Raising a lower bound a few operators at a time: 5 electrons in 5 orbitals of AlC at 3.25 Å

AlC, with its nuclei 3.25 Å apart along z. We keep 5 electrons in 5 localized ROHF/cc-pVDZ orbitals of the quartet, and freeze the other 14. Filled in the mean field: 1 = s(C). Half filled: 2 = σ(Al–C), 3 = px(C), 4 = py(C). Empty: 5 = σ*(Al–C).

Let a_p and b_p remove an up and a down electron from orbital p, and E_pq = a_p†a_q + b_p†b_q. Then H = Σ h_pq E_pq + ½ Σ (pq|rs) (E_pq E_rs − δ_qr E_ps) is defined by these rounded integrals, with h_pq = h_qp and (pq|rs) = (qp|rs) = (rs|pq). Any others are set to zero. That can drop small repulsion integrals, apart from their mean field, which we add to h. With that and the rounding, this H is only a model of the active space. Energies are in millihartree.
h11 = −2427, h22 = −1327, h33 = −2056, h44 = −2056, h55 = −1725, h12 = 111, h15 = 113, h25 = 533
(11|11) = 557, (11|22) = 296, (11|33) = 535, (11|44) = 535, (11|55) = 452, (22|22) = 280, (22|33) = 281, (22|44) = 281, (22|55) = 299, (33|33) = 553, (33|44) = 498, (33|55) = 421, (44|44) = 553, (44|55) = 421, (55|55) = 417
(12|12) = 43, (13|13) = 110, (14|14) = 110, (15|15) = 81, (23|23) = 11, (24|24) = 11, (25|25) = 102, (34|34) = 28, (35|35) = 21, (45|45) = 21
(11|12) = −38, (11|15) = −33, (11|25) = −158, (22|12) = 5, (22|15) = −12, (22|25) = −17, (33|12) = −39, (33|15) = −29, (33|25) = −144, (44|12) = −39, (44|15) = −29, (44|25) = −144, (55|12) = −15, (55|15) = −35, (55|25) = −105
(12|15) = −48, (12|25) = 32, (13|23) = −12, (13|35) = −7, (14|24) = −12, (14|45) = −7, (23|35) = −12, (24|45) = −12

E₀ is the lowest energy of this finite-basis H for N↑ = 4 up and N↓ = 1 down electrons. Write u_p = a_p†a_p and d_p = b_p†b_p for the occupations. ⟨H⟩ is linear in the moments, the expectation values of normal-ordered products, which make up the reduced density matrices (RDMs). As H is real, we can take the state to be real, so that a product and its adjoint have the same moment. Minimizing ⟨H⟩ over all values of the moments that meet a chosen set of necessary conditions is a semidefinite program, and gives a lower bound (the variational 2-RDM method, or bootstrap).

The N-representability conditions that we impose are:
- Sum rules: ⟨(N↑ − 4)X⟩ = ⟨(N↓ − 1)X⟩ = 0, where X is 1, a_p†a_q or b_p†b_q.
- Box bounds: a product of occupations has a moment between 0 and 1, and any other moment is within ±0.5.
- ⟨A†A⟩ ≥ 0 for each single operator A that is a product of one or two creators or annihilators.
- The square O†O has ⟨O†O⟩ ≥ 0 for every real combination O of the operators in a chosen basis, so that their moment matrix ⟨A†B⟩ is positive semidefinite. It has a block for each way of changing N↑ and N↓: a†a (with b†b and 1), a†b, b†a, aa, ba, bb, a†a†, a†b†, b†b†, a, b, a† and b†. Complete blocks give the P (pair), Q (hole pair) and G (particle–hole) conditions.

This H is small enough to diagonalize, so we do that first. To make a trial state, we take the main kets of the exact lowest state, and optimize and round their amplitudes. This trial state, which we don't normalize, gives an upper bound. In its kets, pq creates the singlet pair a_p†b_q† + a_q†b_p†, pp creates a_p†b_p†, and a lone p creates a_p†.
ψ = 200|11 2 3 4⟩ − 23|12 3 4 5⟩ − 20|55 2 3 4⟩ − 13|22 1 3 4⟩ − 11|22 3 4 5⟩ − 7|13 2 4 5⟩ + 7|14 2 3 5⟩ + 5|55 1 3 4⟩ − 3|15 2 3 4⟩
Its energy is U ≈ −6272.240, and its correlation energy, counted from its first ket, is 15.2. The orbitals hold 1.95, 1.01, 1.00, 1.00 and 0.04 electrons. By the gap we mean U minus the lower bound, and by a gain or loss a rise or fall of the lower bound. We also solve with complete blocks beforehand, and use that bound and E₀ to judge our progress and decide when to stop.

We start with an empty basis. The bound is then −8597.

At each step we look for single operators or small groups that would rule out the current minimizer, and shortlist them, mainly by cheap estimates that use ψ. We try each candidate by solving again, and keep the one that raises the bound most per operator. Those that we show or work through are picked afterwards: the winner, and a sample that favours large gains and violations. Choices are made before rounding, and ties or very near ties are broken arbitrarily. Gains, losses and computed bounds follow from the rounded gaps, so a very small gain or loss shows as zero. Moments, matrix entries, weights and other diagnostics are each rounded from unrounded values, so they can disagree in the last digits, or show as zero when small. Numbers are computed in floating point unless they are called proved. Proved bounds are rounded outwards, and the windows between them come from the printed numbers, as do percentages. By the minimizer we mean the optimal moments, taken near their analytic centre if they aren't unique.

The dual solution is a certificate: it writes ⟨H⟩ as the bound plus nonnegative terms, such as weighted squares. A term's slack is its value in ψ, so the slacks add up to the gap and show where the bound, or ψ, falls short. In a tight certificate, an operator's square can therefore have a large weight only if the operator nearly annihilates ψ. A certificate's split into squares isn't unique, so squares that we quote in different places can come from different splits.

Step 1. The gap is 2325. We try 24 candidates, and show 5.
Terms with most slack, taking at most one from each block: 254(0.5 + ⟨d2a2†a5⟩) has 125; 233(0.5 + ⟨u2b2†b5⟩) has 115; 220(0.5 + ⟨a1†b1†b3a3⟩) has 110.
The off-diagonal moments that lower the minimizer's energy most, relative to ψ, are ⟨d1a2†a5⟩ = 0.5 (0.00 in ψ; coefficient −316 in ⟨H⟩, counting every term with this moment), ⟨u1b2†b5⟩ = 0.5 (0.00 in ψ; coefficient −316 in ⟨H⟩), ⟨u3b2†b5⟩ = 0.5 (0.00 in ψ; coefficient −288 in ⟨H⟩) and ⟨u4b2†b5⟩ = 0.5 (0.00 in ψ; coefficient −288 in ⟨H⟩).
Gains from some candidates: a2†a5 and d2 → 127; a1†b1 and a3†b3 → 110; a2†b1 and a2†b5 → 18; a2†b2 and a5†b2 → 127; b2a2 and b2a5 → 127.
A larger group can help where its members can't. So when progress is slow, we may also add many of a block's operators at once, and repeatedly drop those that the certificate needs least. Of the groups along the way that are small enough for one step (never over 14) and keep over 15% of the gain that the pruning starts with, we take the one that gains most per operator. Blocks that are hardly violated or lack fewer than four operators are left out. A dash means that the operators added gain too little to be worth pruning, or that pruning left no such group.
block | lowest eigenvalue if complete | missing operators | gain from all | group left by pruning | its gain | per operator
a†a | −5.0 | 51 | 2310 | 1, a1†a3, a1†a4, a2†a1, u2, a2†a5, a3†a1, a4†a1, b1†b2, b1†b3, b1†b4, d2, b2†b5, b5†b2 | 1144 | 82
a†b | −2.2 | 25 | 2209 | a1†b1, a2†b2, a2†b5, a3†b3, a4†b4, a5†b2, a5†b5 | 1018 | 145
b†a | −1.8 | 25 | 572 | b1†a1, b1†a2, b1†a5, b2†a2, b2†a5, b5†a1, b5†a2, b5†a5 | 346 | 43
aa | −0.78 | 10 | 37 | – | – | –
ba | −3.0 | 25 | 1972 | b2a2, b5a2, b2a5 | 345 | 115
bb | −1.0 | 10 | 56 | – | – | –
a†a† | −1.3 | 10 | 44 | – | – | –
a†b† | −3.1 | 25 | 1895 | a1†b1†, a1†b3†, a1†b4†, a1†b5†, a2†b1†, a2†b2†, a2†b5†, a3†b1†, a3†b3†, a4†b1†, a4†b4†, a5†b1†, a5†b2†, a5†b5† | 1334 | 95
b†b† | −0.79 | 10 | 66 | – | – | –
a | −0.062 | 5 | 3 | – | – | –
b | −0.17 | 5 | 18 | – | – | –
a† | −0.17 | 5 | 10 | – | – | –
b† | −0.15 | 5 | 7 | – | – | –
We keep a1†b1, a2†b2, a2†b5, a3†b3, a4†b4, a5†b2 and a5†b5.

In tables, O combines the new operators, and perhaps some already in the basis, so that its square has a negative average at the minimizer.

Step 2. The gap is 1307. We try 12 candidates, and show 6.
Terms with most slack: 220(0.5 + ⟨a1†b1†b3a3⟩) has 110; 220(0.5 + ⟨a1†b1†b4a4⟩) has 110; 162(0.5 + ⟨a1†b1†b5a5⟩) has 65.
Off the diagonal, the energy is lowered most by ⟨b2†b5⟩ = −0.5 (0.00 in ψ; coefficient 1066 in ⟨H⟩), ⟨d1a2†a5⟩ = 0.5 (0.00 in ψ; coefficient −316 in ⟨H⟩) and ⟨u3a2†a5⟩ = 0.5 (−0.01 in ψ; coefficient −264 in ⟨H⟩).
The minimizer has ⟨d2a1†a2⟩ = −0.5 (0.01 in ψ; coefficient 10 in ⟨H⟩), ⟨d2⟩ = 0, ⟨u1d2⟩ = 0 and ⟨u2d2⟩ = 0. For O = a1†b2 − a2†b2,
⟨O†O⟩ = [⟨d2⟩ − ⟨u1d2⟩] + [⟨d2⟩ − ⟨u2d2⟩] + 2⟨d2a1†a2⟩ = 0.00 + 0.00 − 1.00 = −1.00, against 0.03 in ψ.
Adding a1†b2 would constrain ⟨d2a1†a2⟩, ⟨a1†b5†b2a2⟩, ⟨d2a1†a5⟩, ⟨a1†b3†b2a3⟩ and 2 more, whose box-bound terms have slack 44 + 32 + 17 + 12 + 21 = 126. It gains 127.
Other candidates:
add | O | ⟨O†O⟩ | in ψ | gain
a4†a1, b1†b4 | a4†a1 + b1†b4 | −1.0 | <0.01 | 106
a1†b2, a1†b5, a2†b1 | a2†b5 − 0.8 a1†b5 − 0.8 a2†b1 − 0.4 a1†b2 | −3.2 | <0.01 | 426
a1†b2, a1†b5, a2†b1, a5†b1 | a2†b5 − 0.8 a1†b5 − 0.8 a2†b1 − 0.4 a1†b2 − 0.1 a5†b1 | −3.3 | 0.02 | 611
a2†b1 | a2†b1 − a2†b5 | −1.7 | <0.01 | 130
a1†b1†, a4†b4† | a1†b1† + a4†b4† | −1.0 | 0.01 | 110
We keep a1†b2, a1†b5, a2†b1 and a5†b1. To see why a1†b5 and a5†b1 go together, note that a1†b5|55 2 3 4⟩ = −a5†b1|11 2 3 4⟩. These kets have amplitudes −20 and 200 in ψ, so they cancel in a1†b5 − 0.1 a5†b1. Its square averages to 0 in ψ, against 0.010 for a1†b5 alone. The new certificate has a5†b1 in the square of a1†b5 − 0.59 a1†b2 + 0.4 a2†b2 − 0.19 a5†b1 + …, with weight 437, and its cross terms with a5†b1 supply all of the coefficient 162 of ⟨a1†b1†b5a5⟩ in ⟨H⟩.

Step 3. The gap is 696. We try 12 candidates, and show 10.
(a) The minimizer has ⟨a1†b1†b3a3⟩ = −0.5 (0.00 in ψ; coefficient 220 in ⟨H⟩), ⟨u1⟩ = 0.99, ⟨u3⟩ = 1.00, ⟨d1⟩ = 0.98, ⟨d3⟩ = 0.00, ⟨u1d1⟩ = 0.98 and ⟨u3d3⟩ = 0. For O = a1†b1† + a3†b3†,
⟨O†O⟩ = [1 − ⟨u1⟩ − ⟨d1⟩ + ⟨u1d1⟩] + [1 − ⟨u3⟩ − ⟨d3⟩ + ⟨u3d3⟩] + 2⟨a1†b1†b3a3⟩ = 0.01 + 0.00 − 1.00 = −0.99, against 0.01 in ψ.
Adding a1†b1† and a3†b3† would constrain ⟨a1†b1†b3a3⟩, whose box-bound term has slack 110. They gain 107.
(b) The minimizer has ⟨u1u3⟩ = 0.99 and ⟨d1d3⟩ = 0. For O = a3†a1 + b1†b3,
⟨O†O⟩ = [⟨u1⟩ − ⟨u1u3⟩] + [⟨d3⟩ − ⟨d1d3⟩] + 2⟨a1†b1†b3a3⟩ = 0.00 + 0.00 − 1.00 = −1.00, against less than 0.01 in ψ.
Adding a3†a1 and b1†b3 would constrain ⟨a1†b1†b3a3⟩, whose box-bound term has slack 110. They gain 109.
(c) The minimizer has ⟨a3†b3†b4a4⟩ = −0.5 (0.00 in ψ; coefficient 56 in ⟨H⟩) and ⟨a3†b3†b1a5⟩ = 0.5 (0.00 in ψ; coefficient −14 in ⟨H⟩). For A = a3†b3†, B = a4†b4†, C = a5†b1† and D = a1†b1†,
⟨A†A⟩ = 1 − ⟨u3⟩ − ⟨d3⟩ + ⟨u3d3⟩ = 0
⟨A†B⟩ = ⟨a3†b3†b4a4⟩ = −0.5, ⟨B†B⟩ = 1 − ⟨u4⟩ − ⟨d4⟩ + ⟨u4d4⟩ = 0
⟨A†C⟩ = ⟨a3†b3†b1a5⟩ = 0.5, ⟨B†C⟩ = ⟨a4†b4†b1a5⟩ = 0.5, ⟨C†C⟩ = 1 − ⟨u5⟩ − ⟨d1⟩ + ⟨u5d1⟩ = 0.00
⟨A†D⟩ = ⟨a1†b1†b3a3⟩ = −0.5, ⟨B†D⟩ = ⟨a1†b1†b4a4⟩ = −0.5, ⟨C†D⟩ = −⟨a1†a5⟩ + ⟨d1a1†a5⟩ = 0.18, ⟨D†D⟩ = 1 − ⟨u1⟩ − ⟨d1⟩ + ⟨u1d1⟩ = 0.01
So O = A + B − 0.9C + 0.8D has ⟨O†O⟩ = −4.7, against 0.02 in ψ.
Adding a1†b1†, a3†b3†, a4†b4† and a5†b1† would constrain ⟨a1†b1†b3a3⟩, ⟨a1†b1†b4a4⟩, ⟨a3†b3†b4a4⟩, ⟨a3†b3†b1a5⟩ and ⟨a4†b4†b1a5⟩, whose box-bound terms have slack 110 + 110 + 28 + 7 + 7 = 262. They gain 264.
Gains from other candidates: a4†a1 and b1†b4 → 109; b3†b2 and b3†b5 → 21; b1a1 and b4a4 → 77; b2a2 and b5a2 → 107; b3a3, b4a4, b1a5 and b2a5 → 89; a1†a2†, a1†a5† and a2†a5† → 45; a1†b1† and a4†b4† → 107.
We keep a1†b1†, a3†b3†, a4†b4† and a5†b1†. Since a1†b1† puts an electron into the nearly full s(C), it nearly annihilates ψ, and its square averages to only 0.013 there. The new certificate has a1†b1† in the square of a1†b1† + 0.45 a3†b3† + 0.45 a4†b4† − 0.07 a5†b1†, with weight 247, and its cross terms with a1†b1† supply all of the coefficient 220 of ⟨a1†b1†b4a4⟩ in ⟨H⟩.

Step 4. The gap is 432. We try 12 candidates, and show 9.
(a) The minimizer has ⟨a3†b3†b5a5⟩ = −0.5 (0.00 in ψ; coefficient 42 in ⟨H⟩) and ⟨a4†b4†b5a5⟩ = −0.5 (0.00 in ψ; coefficient 42 in ⟨H⟩). For A = a3†b3†, B = a4†b4† and C = a5†b5†,
⟨A†A⟩ = 1 − ⟨u3⟩ − ⟨d3⟩ + ⟨u3d3⟩ = 0.02
⟨A†B⟩ = ⟨a3†b3†b4a4⟩ = 0.02, ⟨B†B⟩ = 1 − ⟨u4⟩ − ⟨d4⟩ + ⟨u4d4⟩ = 0.02
⟨A†C⟩ = ⟨a3†b3†b5a5⟩ = −0.5, ⟨B†C⟩ = ⟨a4†b4†b5a5⟩ = −0.5, ⟨C†C⟩ = 1 − ⟨u5⟩ − ⟨d5⟩ + ⟨u5d5⟩ = 0.91
So O = A + B + 0.8C has ⟨O†O⟩ = −0.94, against 0.62 in ψ.
Adding a5†b5† would constrain ⟨a3†b3†b5a5⟩, ⟨a4†b4†b5a5⟩ and ⟨u5b1†b5⟩, whose box-bound terms have slack 21 + 21 + 4 = 46. It gains 42.
(b) The minimizer has ⟨u2b2†b5⟩ = −0.5 (−0.01 in ψ; coefficient −34 in ⟨H⟩), ⟨u2d2⟩ = 0.01 and ⟨u2d5⟩ = 0.02. For O = b2a2 + b5a2,
⟨O†O⟩ = ⟨u2d2⟩ + ⟨u2d5⟩ + 2⟨u2b2†b5⟩ = 0.01 + 0.02 − 1.00 = −0.97, against less than 0.01 in ψ.
Adding b2a2 and b5a2 would constrain ⟨u2b2†b5⟩, whose box-bound term has slack 108. They gain 106.
Gains from other candidates: u2 and b2†b5 → 62; a1†b2†, a1†b5† and a2†b5† → 65; a1†b5† → 14; a1†b5† and a2†b5† → 41; a2†b1† → 26; a2†b2† → 22; a5†b2† → 24.
We keep b2a2 and b5a2. Since b5a2 takes an electron from the nearly empty σ*(Al–C), it nearly annihilates ψ, and its square averages to only 0.010 there. The new certificate has b5a2 in the square of b2a2 + 0.72 b5a2, with weight 150.

Step 5. The gap is 326. We try 21 candidates, and show 7.
Terms with most slack: 48(0.5 + ⟨u5b1†b2⟩) has 24; 44(0.5 + ⟨d1b2†b5⟩) has 22.
(a) The minimizer has ⟨a2†b2†b4a4⟩ = −0.5 (0.00 in ψ; coefficient 22 in ⟨H⟩), ⟨u2d2⟩ = 0.01 and ⟨u4d4⟩ = 0. For O = b2a2 + b4a4,
⟨O†O⟩ = ⟨u2d2⟩ + ⟨u4d4⟩ + 2⟨a2†b2†b4a4⟩ = 0.01 + 0.00 − 1.00 = −0.99, against 0.01 in ψ.
Adding b4a4 would constrain ⟨a2†b5†b4a4⟩ and ⟨a2†b2†b4a4⟩, whose box-bound terms have slack 12 + 11 = 23. It gains 23.
(b) The minimizer has ⟨a1†b5†b3a3⟩ = 0.5 (0.00 in ψ; coefficient −14 in ⟨H⟩) and ⟨a2†b5†b3a3⟩ = 0.5 (0.00 in ψ; coefficient −24 in ⟨H⟩). For A = a3†b3†, B = a1†b5† and C = a2†b5†,
⟨A†A⟩ = 1 − ⟨u3⟩ − ⟨d3⟩ + ⟨u3d3⟩ = 0.03
⟨A†B⟩ = ⟨a1†b5†b3a3⟩ = 0.5, ⟨B†B⟩ = 1 − ⟨u1⟩ − ⟨d5⟩ + ⟨u1d5⟩ = 0.01
⟨A†C⟩ = ⟨a2†b5†b3a3⟩ = 0.5, ⟨B†C⟩ = −⟨a1†a2⟩ + ⟨d5a1†a2⟩ = −0.17, ⟨C†C⟩ = 1 − ⟨u2⟩ − ⟨d5⟩ + ⟨u2d5⟩ = 0.02
So O = A − 0.8B − 0.8C has ⟨O†O⟩ = −1.8, against less than 0.01 in ψ.
Adding a1†b5† and a2†b5† would constrain ⟨a2†b5†b3a3⟩, ⟨a2†b5†b4a4⟩, ⟨a1†b5†b3a3⟩ and ⟨a1†b5†b4a4⟩, whose box-bound terms have slack 12 + 12 + 7 + 7 = 38. They gain 42, and separately they gain 14 and 25.
(c) The minimizer has ⟨a3†b3†b5a5⟩ = −0.5 (0.00 in ψ; coefficient 42 in ⟨H⟩) and ⟨a4†b4†b5a5⟩ = −0.5 (0.00 in ψ; coefficient 42 in ⟨H⟩). For A = a3†b3†, B = a4†b4† and C = a5†b5†,
⟨A†A⟩ = 1 − ⟨u3⟩ − ⟨d3⟩ + ⟨u3d3⟩ = 0.03
⟨A†B⟩ = ⟨a3†b3†b4a4⟩ = 0.03, ⟨B†B⟩ = 1 − ⟨u4⟩ − ⟨d4⟩ + ⟨u4d4⟩ = 0.03
⟨A†C⟩ = ⟨a3†b3†b5a5⟩ = −0.5, ⟨B†C⟩ = ⟨a4†b4†b5a5⟩ = −0.5, ⟨C†C⟩ = 1 − ⟨u5⟩ − ⟨d5⟩ + ⟨u5d5⟩ = 0.89
So O = A + B + 0.8C has ⟨O†O⟩ = −0.91, against 0.62 in ψ.
Adding a5†b5† would constrain ⟨a3†b3†b5a5⟩, ⟨a4†b4†b5a5⟩ and ⟨u5b1†b5⟩, whose box-bound terms have slack 21 + 21 + 4 = 46. It gains 43.
Gains from other candidates: b3a3 → 23; b2b1, b5b1 and b5b2 → 56; a1†b2†, a1†b5† and a2†b5† → 66; a5†b2† → 25.
We keep a5†b5†, which puts a pair into σ*(Al–C). Note that a1†b1†|55 2 3 4⟩ = a5†b5†|11 2 3 4⟩. These kets have amplitudes −20 and 200 in ψ, so they cancel in a1†b1† + 0.1 a5†b5†. Its square averages to 0.0030 in ψ, against 0.013 for a1†b1† alone. The new certificate has a5†b5† in the square of a1†b1† + 0.45 a3†b3† + 0.45 a4†b4† + 0.19 a5†b5† + …, with weight 244, and its cross terms with a5†b5† supply all of the coefficient 42 of ⟨a3†b3†b5a5⟩ in ⟨H⟩.

Step 6. The gap is 282.5. We try 19 candidates, and show 10.
(a) The minimizer has ⟨a2†b1†b3a3⟩ = 0.5 (0.00 in ψ; coefficient −24 in ⟨H⟩), ⟨u2⟩ = 0.98, ⟨u3⟩ = 0.98, ⟨d1⟩ = 0.97, ⟨d3⟩ = 0, ⟨u2d1⟩ = 0.97 and ⟨u3d3⟩ = 0. For O = a2†b1† − a3†b3†,
⟨O†O⟩ = [1 − ⟨u2⟩ − ⟨d1⟩ + ⟨u2d1⟩] + [1 − ⟨u3⟩ − ⟨d3⟩ + ⟨u3d3⟩] − 2⟨a2†b1†b3a3⟩ = 0.02 + 0.02 − 1.00 = −0.96, against 0.01 in ψ.
Adding a2†b1† would constrain ⟨a2†b1†b3a3⟩ and ⟨a2†b1†b4a4⟩, whose box-bound terms have slack 12 + 12 = 24. It gains 27.0.
(b) The minimizer has ⟨a3†b3†b2a5⟩ = 0.5 (0.00 in ψ; coefficient −24 in ⟨H⟩) and ⟨a4†b4†b2a5⟩ = 0.5 (0.00 in ψ; coefficient −24 in ⟨H⟩). For A = a3†b3†, B = a4†b4† and C = a5†b2†,
⟨A†A⟩ = 1 − ⟨u3⟩ − ⟨d3⟩ + ⟨u3d3⟩ = 0.02
⟨A†B⟩ = ⟨a3†b3†b4a4⟩ = 0.02, ⟨B†B⟩ = 1 − ⟨u4⟩ − ⟨d4⟩ + ⟨u4d4⟩ = 0.02
⟨A†C⟩ = ⟨a3†b3†b2a5⟩ = 0.5, ⟨B†C⟩ = ⟨a4†b4†b2a5⟩ = 0.5, ⟨C†C⟩ = 1 − ⟨u5⟩ − ⟨d2⟩ + ⟨u5d2⟩ = 0.92
So O = A + B − 0.8C has ⟨O†O⟩ = −0.93, against 0.62 in ψ.
Adding a5†b2† would constrain ⟨u5b1†b2⟩, ⟨a3†b3†b2a5⟩ and ⟨a4†b4†b2a5⟩, whose box-bound terms have slack 24 + 12 + 12 = 48. It gains 24.2.
(c) The minimizer has ⟨d1b2†b5⟩ = −0.5 (0.00 in ψ; coefficient −220 in ⟨H⟩), ⟨d2b1†b5⟩ = 0.5 (0.00 in ψ; coefficient −88 in ⟨H⟩), ⟨d5b1†b2⟩ = −0.5 (0.00 in ψ; coefficient −30 in ⟨H⟩), ⟨d1d2⟩ = 0, ⟨d1d5⟩ = 0 and ⟨d2d5⟩ = 0. For O = b2b1 + b5b1 + b5b2,
⟨O†O⟩ = ⟨d1d2⟩ + ⟨d1d5⟩ + ⟨d2d5⟩ + 2⟨d1b2†b5⟩ − 2⟨d2b1†b5⟩ + 2⟨d5b1†b2⟩ = 0.00 + 0.00 + 0.00 − 1.00 − 1.00 − 1.00 = −3.00, against 0 in ψ.
Adding b2b1, b5b1 and b5b2 would constrain ⟨d1b2†b5⟩, ⟨d2b1†b5⟩ and ⟨d5b1†b2⟩, whose box-bound terms have slack 22 + 22 + 12 = 56. They gain 56.0.
Gains from other candidates: b3a3 → 23.0; b4a4 → 23.0; a1†b2† → 24.1; a1†b2†, a1†b5† and a2†b5† → 64.8; a1†b5†, a2†b1† and a2†b5† → 64.2; a1†b5† and a2†b5† → 40.1; a2†b5† → 23.1.
We keep a2†b1†, which puts a pair into s(C) and σ(Al–C).

Step 7. The gap is 255.5. We try 18 candidates, and show 8.
Slack in each block or other part of the certificate, leaving out any that rounds to zero: box bounds 246, a†b 5, ba 1, a†b† 4.
(a) The minimizer has ⟨a2†b5†b3a3⟩ = 0.5 (0.00 in ψ; coefficient −24 in ⟨H⟩), ⟨u2⟩ = 0.97, ⟨u3⟩ = 0.98, ⟨d3⟩ = 0, ⟨d5⟩ = 0.01, ⟨u2d5⟩ = 0.01 and ⟨u3d3⟩ = 0. For O = a2†b5† − a3†b3†,
⟨O†O⟩ = [1 − ⟨u2⟩ − ⟨d5⟩ + ⟨u2d5⟩] + [1 − ⟨u3⟩ − ⟨d3⟩ + ⟨u3d3⟩] − 2⟨a2†b5†b3a3⟩ = 0.03 + 0.02 − 1.00 = −0.95, against 0.013 in ψ.
Adding a2†b5† would constrain ⟨a2†b5†b3a3⟩ and ⟨a2†b5†b4a4⟩, whose box-bound terms have slack 12 + 12 = 24. It gains 23.1.
(b) The minimizer has ⟨a3†b3†b2a5⟩ = 0.5 (0.00 in ψ; coefficient −24 in ⟨H⟩) and ⟨a4†b4†b2a5⟩ = 0.5 (0.00 in ψ; coefficient −24 in ⟨H⟩). For A = a3†b3†, B = a4†b4† and C = a5†b2†,
⟨A†A⟩ = 1 − ⟨u3⟩ − ⟨d3⟩ + ⟨u3d3⟩ = 0.02
⟨A†B⟩ = ⟨a3†b3†b4a4⟩ = 0.02, ⟨B†B⟩ = 1 − ⟨u4⟩ − ⟨d4⟩ + ⟨u4d4⟩ = 0.02
⟨A†C⟩ = ⟨a3†b3†b2a5⟩ = 0.5, ⟨B†C⟩ = ⟨a4†b4†b2a5⟩ = 0.5, ⟨C†C⟩ = 1 − ⟨u5⟩ − ⟨d2⟩ + ⟨u5d2⟩ = 0.90
So O = A + B − 0.8C has ⟨O†O⟩ = −0.94, against 0.62 in ψ.
Adding a5†b2† would constrain ⟨u5b1†b2⟩, ⟨a3†b3†b2a5⟩ and ⟨a4†b4†b2a5⟩, whose box-bound terms have slack 24 + 12 + 12 = 48. It gains 25.5.
Gains from other candidates: b1a2 → 10.0; b4a4 → 23.0; b2b1, b5b1 and b5b2 → 56.0; a1†a2†, a1†a5† and a2†a5† → 57.4; a1†b2†, a1†b5† and a2†b5† → 61.5; a2†b2† → 22.7.
We keep a5†b2†, which puts a pair into σ(Al–C) and σ*(Al–C).

Step 8. The gap is 230.0. We try 18 candidates, and show 8.
(a) The minimizer has ⟨a1†b2†b3a3⟩ = 0.5 (0.00 in ψ; coefficient −24 in ⟨H⟩), ⟨u1⟩ = 0.99, ⟨u3⟩ = 0.98, ⟨d2⟩ = 0.01, ⟨d3⟩ = 0, ⟨u1d2⟩ = 0.01 and ⟨u3d3⟩ = 0. For O = a1†b2† − a3†b3†,
⟨O†O⟩ = [1 − ⟨u1⟩ − ⟨d2⟩ + ⟨u1d2⟩] + [1 − ⟨u3⟩ − ⟨d3⟩ + ⟨u3d3⟩] − 2⟨a1†b2†b3a3⟩ = 0.01 + 0.02 − 1.00 = −0.97, against 0.01 in ψ.
Adding a1†b2† would constrain ⟨a1†b2†b3a3⟩ and ⟨a1†b2†b4a4⟩, whose box-bound terms have slack 12 + 12 = 24. It gains 23.8.
(b) The minimizer has ⟨a2†b2†b3a3⟩ = −0.5 (0.00 in ψ; coefficient 22 in ⟨H⟩) and ⟨u2d2⟩ = 0.00. For O = b2a2 + b3a3,
⟨O†O⟩ = ⟨u2d2⟩ + ⟨u3d3⟩ + 2⟨a2†b2†b3a3⟩ = 0.00 + 0.00 − 1.00 = −1.00, against 0.01 in ψ.
Adding b3a3 would constrain ⟨a2†b5†b3a3⟩ and ⟨a2†b2†b3a3⟩, whose box-bound terms have slack 12 + 11 = 23. It gains 22.9.
Gains from other candidates: b2a1, b3a3 and b4a4 → 71.0; b4a4 → 22.9; b2b1, b5b1 and b5b2 → 56.0; a1†b2†, a1†b5† and a2†b5† → 61.0; a1†b5† → 14.1; a2†b2† → 21.6.
We keep a1†b2†, which puts a pair into s(C) and σ(Al–C).

Step 9. The gap is 206.2. We try 16 candidates, and show 11.
(a) The minimizer has ⟨a2†b2†b4a4⟩ = −0.5 (0.00 in ψ; coefficient 22 in ⟨H⟩), ⟨u2d2⟩ = 0.00 and ⟨u4d4⟩ = 0. For O = b2a2 + b4a4,
⟨O†O⟩ = ⟨u2d2⟩ + ⟨u4d4⟩ + 2⟨a2†b2†b4a4⟩ = 0.00 + 0.00 − 1.00 = −1.00, against 0.01 in ψ.
Adding b4a4 would constrain ⟨a2†b5†b4a4⟩ and ⟨a2†b2†b4a4⟩, whose box-bound terms have slack 12 + 11 = 23. It gains 23.0.
(b) The minimizer has ⟨a1†b5†b3a3⟩ = 0.5 (0.00 in ψ; coefficient −14 in ⟨H⟩), ⟨a1†b5†b4a4⟩ = 0.5 (0.00 in ψ; coefficient −14 in ⟨H⟩), ⟨u1d5⟩ = 0.00, ⟨u3d3⟩ = 0 and ⟨a3†b3†b4a4⟩ = 0.02. For O = b5a1 − 0.7 b3a3 − 0.7 b4a4,
⟨O†O⟩ = ⟨u1d5⟩ + 0.49⟨u3d3⟩ + 0.49⟨u4d4⟩ − 1.4⟨a1†b5†b3a3⟩ − 1.4⟨a1†b5†b4a4⟩ + 0.98⟨a3†b3†b4a4⟩ = 0.00 + 0.00 + 0.00 − 0.70 − 0.70 + 0.02 = −1.38, against less than 0.01 in ψ.
Adding b5a1, b3a3 and b4a4 would constrain ⟨a2†b5†b3a3⟩, ⟨a2†b5†b4a4⟩, ⟨a2†b2†b3a3⟩, ⟨a2†b2†b4a4⟩ and 2 more, whose box-bound terms have slack 12 + 12 + 11 + 11 + 14 = 60. They gain 61.1, and separately they gain 0.0, 23.0 and 23.0.
(c) The minimizer has ⟨a2†b2†b3a3⟩ = −0.5 (0.00 in ψ; coefficient 22 in ⟨H⟩), ⟨u2⟩ = 0.97, ⟨u3⟩ = 0.98, ⟨d2⟩ = 0.01 and ⟨d3⟩ = 0. For O = a2†b2† + a3†b3†,
⟨O†O⟩ = [1 − ⟨u2⟩ − ⟨d2⟩ + ⟨u2d2⟩] + [1 − ⟨u3⟩ − ⟨d3⟩ + ⟨u3d3⟩] + 2⟨a2†b2†b3a3⟩ = 0.02 + 0.02 − 1.00 = −0.96, against less than 0.01 in ψ.
Adding a2†b2† would constrain ⟨a2†b2†b3a3⟩ and ⟨a2†b2†b4a4⟩, whose box-bound terms have slack 11 + 11 = 22. It gains 21.6.
Gains from other candidates: a2a1, a5a1 and a5a2 → 25.3; b1a2 → 11.2; b3a3 → 23.0; b2b1, b5b1 and b5b2 → 56.0; a1†a2†, a1†a5† and a2†a5† → 56.8; a1†b5† → 14.1; a1†b5†, a2†b2† and a2†b5† → 58.7; a2†b5† → 23.1.
We keep a2†b5†, which puts a pair into σ(Al–C) and σ*(Al–C).

Step 10. The gap is 183.1. We try 13 candidates, and show 9.
(a) The minimizer has ⟨a2†b2†b4a4⟩ = −0.5 (0.00 in ψ; coefficient 22 in ⟨H⟩), ⟨u2d2⟩ = 0.00 and ⟨u4d4⟩ = 0. For O = b2a2 + b4a4,
⟨O†O⟩ = ⟨u2d2⟩ + ⟨u4d4⟩ + 2⟨a2†b2†b4a4⟩ = 0.00 + 0.00 − 1.00 = −1.00, against 0.01 in ψ.
Adding b4a4 would constrain ⟨a2†b2†b4a4⟩, whose box-bound term has slack 11. It gains 11.8.
(b) The minimizer has ⟨a2†b2†b3a3⟩ = −0.5 (0.00 in ψ; coefficient 22 in ⟨H⟩) and ⟨u3d3⟩ = 0. For O = b2a2 + b3a3,
⟨O†O⟩ = ⟨u2d2⟩ + ⟨u3d3⟩ + 2⟨a2†b2†b3a3⟩ = 0.00 + 0.00 − 1.00 = −1.00, against 0.01 in ψ.
Adding b3a3 would constrain ⟨a2†b2†b3a3⟩, whose box-bound term has slack 11. It gains 11.8.
(c) The minimizer has ⟨a1†b5†b3a3⟩ = 0.5 (0.00 in ψ; coefficient −14 in ⟨H⟩), ⟨u1⟩ = 0.99, ⟨u3⟩ = 0.97, ⟨d3⟩ = 0, ⟨d5⟩ = 0.00 and ⟨u1d5⟩ = 0.00. For O = a1†b5† − a3†b3†,
⟨O†O⟩ = [1 − ⟨u1⟩ − ⟨d5⟩ + ⟨u1d5⟩] + [1 − ⟨u3⟩ − ⟨d3⟩ + ⟨u3d3⟩] − 2⟨a1†b5†b3a3⟩ = 0.01 + 0.03 − 1.00 = −0.96, against less than 0.01 in ψ.
Adding a1†b5† would constrain ⟨a1†b5†b3a3⟩ and ⟨a1†b5†b4a4⟩, whose box-bound terms have slack 7 + 7 = 14. It gains 14.1.
Gains from other candidates: u5 and b1†b2 → 21.9; b1†a5 and b2†a5 → 22.2; a2a1, a5a1 and a5a2 → 24.5; b2b1, b5b1 and b5b2 → 56.0; a1†a2†, a1†a5† and a2†a5† → 58.5; a2†b2† → 21.5.
We keep a2†b2†, which puts a pair into σ(Al–C). The new certificate has a2†b2† in the square of a2†b2† + 0.53 a1†b1† + 0.35 a1†b2† + 0.17 a4†b4† + …, with weight 67, and its cross terms with a2†b2† supply all of the coefficient 22 of ⟨a2†b2†b4a4⟩ in ⟨H⟩.

Step 11. The gap is 161.6. We try 12 candidates, and show 7.
Terms with most slack: 46(0.5 + ⟨u5b1†b2⟩) has 23; 44(0.5 + ⟨d1b2†b5⟩) has 22; 44(0.5 − ⟨d2b1†b5⟩) has 22.
Off the diagonal, the energy is lowered most by ⟨u3a2†a5⟩ = 0.50 (−0.01 in ψ; coefficient −264 in ⟨H⟩), ⟨u4a2†a5⟩ = 0.50 (−0.01 in ψ; coefficient −264 in ⟨H⟩), ⟨b1†b2⟩ = −0.5 (0.06 in ψ; coefficient 222 in ⟨H⟩) and ⟨b1†b5⟩ = −0.49 (−0.02 in ψ; coefficient 226 in ⟨H⟩).
add | O | ⟨O†O⟩ | in ψ | gain
a2a1, a5a1, a5a2 | a5a1 + a5a2 + 0.6 a2a1 | −1.7 | 0.34 | 23.9
b1a2 | b2a2 + 0.4 b1a2 | −0.23 | 0.21 | 12.9
b3a3 | b3a3 − 0.9 b5a2 | −0.043 | 0.0080 | 1.2
b2b1, b5b1, b5b2 | b2b1 + b5b1 + b5b2 | −3.0 | 0 | 56.0
b2b1, b5b2 | b2b1 + b5b2 | −1.0 | 0 | 22.0
a1†a2†, a1†a5†, a2†a5† | a1†a2† + a1†a5† + 0.9 a2†a5† | −3.2 | 0 | 59.1
a1†b5† | a1†b5† − a3†b3† | −1.0 | <0.01 | 14.1
We keep a1†a2†, a1†a5† and a2†a5†.

Steps 12 to 16, showing only what we keep:
step | gap | add | O | ⟨O†O⟩ | in ψ | gain
12 | 102.5 | b2b1, b5b1, b5b2 | b2b1 + b5b1 + b5b2 | −3.0 | 0 | 56.0
13 | 46.5 | a1†b5† | a1†b5† − a3†b3† | −1.0 | <0.01 | 13.9
14 | 32.6 | b1a5, b2a5 | b1a5 + b2a5 | −0.93 | 0.020 | 24.4
15 | 8.24 | b1a2 | b5a2 + 0.4 b1a2 | −0.24 | 0.15 | 4.21
16 | 4.03 | b3a3, b4a4, b5a5 | b5a5 + 0.7 b3a3 + 0.7 b4a4 | −0.38 | 0.010 | 3.89

With 36 operators added, the bound is −6272.376 and the gap is 0.136. We stop here, because little is left to gain in this way.

If a square averages to −v at the minimizer, forcing it up to zero should raise the bound by about kv²/2, where k is its stiffness. A new operator often gains more than that, since it allows other squares too. One extra solve gives the stiffness of every square: 1/k = gᵀ(∇²Φ)⁻¹g, where g is the gradient of that average with respect to the independent moments, and Φ = −μ Σ log det is the interior-point solver's barrier, summed over the blocks and scalar inequalities, at the central path's point with μ = gap/200. These estimates can be a poor guide, so we leave them out at steps where box bounds account for much of the gap.

To judge what completing one block would gain, we can add up kv²/2 over the negative eigenvectors that it would have at the last minimizer:
block | lowest eigenvalue | Σ kv²/2 | gain
a†a | −0.0079 | 0.67 | 0.124
a†b | −0.0040 | <0.001 | 0.124
b†a | −0.0024 | 0.046 | 0.045
aa | 0.011 | 0 | 0.000
ba | −0.0079 | 0.47 | 0.124
bb | 0 | 0 | 0.000
a†a† | 0 | 0 | 0.000
a†b† | −0.0038 | <0.001 | 0.124
b†b† | 0.011 | 0 | 0.000
Completing every block, which gives all of P, Q and G, would leave a gap of 0.012. Adding the T1 and T2 conditions as well, ⟨O†O + OO†⟩ ≥ 0 for every cubic O, would leave 0.012.

To see which of the first 15 choices still matter, we take each out of the final basis in turn:
operators | gain when added | loss if removed now
a1†b1, a2†b2, a2†b5, a3†b3, a4†b4, a5†b2, a5†b5 | 1018 | 515
a1†b2, a1†b5, a2†b1, a5†b1 | 611 | 153.2
a1†b1†, a3†b3†, a4†b4†, a5†b1† | 264 | 264.0
b2a2, b5a2 | 106 | 1.774
a5†b5† | 43 | 2.101
a2†b1† | 27.0 | 0.654
a5†b2† | 25.5 | 1.101
a1†b2† | 23.8 | 24.00
a2†b5† | 23.1 | 0.035
a2†b2† | 21.5 | 0.000
a1†a2†, a1†a5†, a2†a5† | 59.1 | 60.0
b2b1, b5b1, b5b2 | 56.0 | 56.0
a1†b5† | 13.9 | 14.00
b1a5, b2a5 | 24.4 | 18.96
b1a2 | 4.21 | 0.001

The sum-of-squares certificate for the conditions that we chose, rounded to rational numbers and verified in exact arithmetic, proves E₀ ≥ −6272.376. These are some of its main squares:
weight | operator | slack
527 | a1†b1† + 0.21 a3†b3† + 0.21 a4†b4† − 0.11 a2†b5† + … | 0.007
432 | a1†b1 − 0.25 a3†b3 − 0.25 a4†b4 − 0.16 a5†b5 + … | 0.008
332 | a1†b5 − 0.09 a5†b1 − 0.06 a2†b2 − 0.03 a2†b1 + … | 0.001
113 | a5†b1† + 0.29 a3†b3† + 0.29 a4†b4† − 0.23 a1†b2† + … | 0.001
109 | b2a5 + 0.8 b2a2 + 0.53 b5a5 + 0.44 b5a2 + … | 0.004
50 | a2†b1† + 0.5 a2†b2† + 0.2 a2†b5† + 0.14 a1†b2† + … | 0.001

With the trial state, we have proved −6272.376 ≤ E₀ ≤ −6272.239, a window of 0.137, or 0.90% of ψ's correlation energy. Our earlier diagonalization gave E₀ ≈ −6272.251, so the lower bound is off by 0.125 and the upper by 0.012.